Magnetization steps of spins 1 on a triangular orthobicupola

All 12 sites have spin s = 1. H = Σ J Sᵢ·Sⱼ over 24 bonds:
J = 1 on the path 1–2–…–6, 1–6, 1–7, 1–10, 2–7, 2–10, 3–8, 3–11, 4–8, 4–11, 5–9, 5–12, 6–9, 6–12, 7–8, 7–9, 8–9, 10–11, 10–12, 11–12
Bound the lowest energy E(S) of each total spin. With M the total Sᶻ, which M are provably the ground state's in H − hM?

Bounds on E(S) are rounded outwards (lower ones down, upper ones up), and the largest ε is rounded up. Gaps, steps and percentages come from the printed numbers.

The polarized state has E(12) = 24×1 = 24. A magnon Σ uᵢS⁻ᵢ lowers this by ε if εuᵢ = Σⱼ J sⱼ(uᵢ − uⱼ). Here Σⱼ J sⱼ is 4 on every site, which leads to ε(ε − 2)(ε − 4)(ε − 5)²(ε − 6)(ε³ − 13ε² + 51ε − 57)² = 0. The largest ε is the top root of ε³ − 13ε² + 51ε − 57, just under 6.5142 (2-fold). With each spin split into 2s spins 1/2, magnons are bosons whose hard cores and SᶻSᶻ repulsion (J > 0) only raise the energy, so E(12 − k) ≥ 24 − 6.5142k, and ε is the saturation field.

For S = 3, split H − 1.75M into solvable pieces and their symmetry images, whose minima add up to a lower bound. S(A) sums the spins on the sites A, and a ⊗ b → c gives the sizes of two spins and of their sum. M′ is a piece's own M:
  0.5 S₁·S₆ − 0.5M′ is least at 1 ⊗ 1 → 0: 0.5×(−2) − 0.5×0 = −1; likewise S₂·S₃ and S₄·S₅
  0.25 S₁·S(6,7,10) is least at 1 ⊗ 3 → 2: 0.25×(−4) = −1 [6 images]
  0.25 S(1,2,7)² − 0.5M′ is least at spin 0: 0.25×0 − 0.5×0 = 0; likewise S(1,2,10)², S(3,4,8)², S(3,4,11)², S(5,6,9)² and S(5,6,12)²
  0.5 S(7,8,9)² − M′ is least at spin 0: 0.5×0 − 1×0 = 0; likewise S(10,11,12)²
  0.25 S(1,2)·S(7,10) − 0.25M′ is least at 2 ⊗ 2 → 0: 0.25×(−6) − 0.25×0 = −1.5; likewise S(3,4)·S(8,11) and S(5,6)·S(9,12)
Bonds in several pieces get their full J: 2×0.5 = 1 on 1–2; 0.5 + 2×0.25 = 1 on 1–6, 1–7 (and bonds equivalent by symmetry). The pieces' fields total 3×0.5 + 0.25 = 1.75 on 1…6; 1 + 0.5 + 0.25 = 1.75 on 7…12. Subtract the squares' s(s+1) terms, 15. The sum is −3×1 − 6×1 − 3×1.5 − 15 = −28.5, so at M = S, E(S) ≥ −28.5 + 1.75S.

A moment bound minimizes ⟨H⟩ requiring only ⟨O†O⟩ ≥ 0 for spin polynomials O of a given degree (at degree 3, scalars and vectors on connected sites), and that S² acts as S(S+1) in the moments used. From degree 2 it also uses two facts about a sector's lowest state: ⟨[H, Sᵢ·Sⱼ×Sₖ]⟩ = 0, and ⟨[O, [H, O]]⟩ ≥ 0 for O = Σ c Sᵢ·Sⱼ. At S = 3 the sizes are 10 (<0.1 s), 236 (0.3 s) and 1729 (4 s) moments. Certified bounds on E(S), with the pieces retuned for each S:
S | multiplets | magnons ≥ | pieces ≥ | degree 1 ≥ | degree 2 ≥ | degree 3 ≥ | trial ≤
11 | 11 | 17.485 | 17.166 | 5.749 | 17.145 | 17.476 | 17.486
10 | 66 | 10.971 | 10.333 | −0.193 | 10.858 | 11.192 | 11.359
9 | 274 | 4.457 | 3.500 | −5.590 | 5.132 | 5.472 | 5.674
8 | 869 | −2.057 | −2.500 | −10.444 | −0.034 | 0.308 | 0.639
7 | 2211 | −8.571 | −8.000 | −14.756 | −4.635 | −4.307 | −3.912
6 | 4642 | −15.086 | −12.500 | −18.527 | −8.668 | −8.367 | −7.971
5 | 8162 | −21.600 | −16.500 | −21.757 | −12.131 | −11.859 | −11.424
4 | 12,078 | −28.114 | −20.500 | −24.447 | −15.021 | −14.771 | −14.338
3 | 14,938 | −34.628 | −23.250 | −26.599 | −17.332 | −17.092 | −16.753
2 | 15,026 | −41.142 | −25.000 | −28.212 | −19.059 | −18.818 | −18.490
1 | 11,298 | −47.657 | −26.000 | −29.288 | −20.201 | −19.947 | −19.683
0 | 4213 | −54.171 | −27.000 | −29.825 | −20.753 | −20.469 | −20.357

Relative to the spectrum's width, about 24 + 20.357 = 44.357, the worst gaps to the trial energies are 76% for magnons (at S = 0), 15% for pieces (at S = 0), 26% for degree 1 (at S = 11), 1.6% for degree 2 (at S = 7) and 0.98% for degree 3 (at S = 5).

M = S is lowest wherever its trial energy − hS is below the lower bound − hS′ of every other spin S′. That proves these steps below saturation:
  M = 0 between h = 0 and −19.947 + 20.357 = 0.41
  M = 1 between h = −19.683 + 20.469 = 0.786 and −18.818 + 19.683 = 0.865
  M = 9 between h = 5.674 − 0.308 = 5.366 and 11.192 − 5.674 = 5.518
  M = 10 between h = 11.359 − 5.472 = 5.887 and 17.485 − 11.359 = 6.126
  M = 11 between h = 17.486 − 11.192 = 6.294 and 24 − 17.486 = 6.514
The widest of these, at M = 0, spans 6.3% of the saturation field. The table leaves M = 2, 3, 4, 5, 6, 7 and 8 undecided.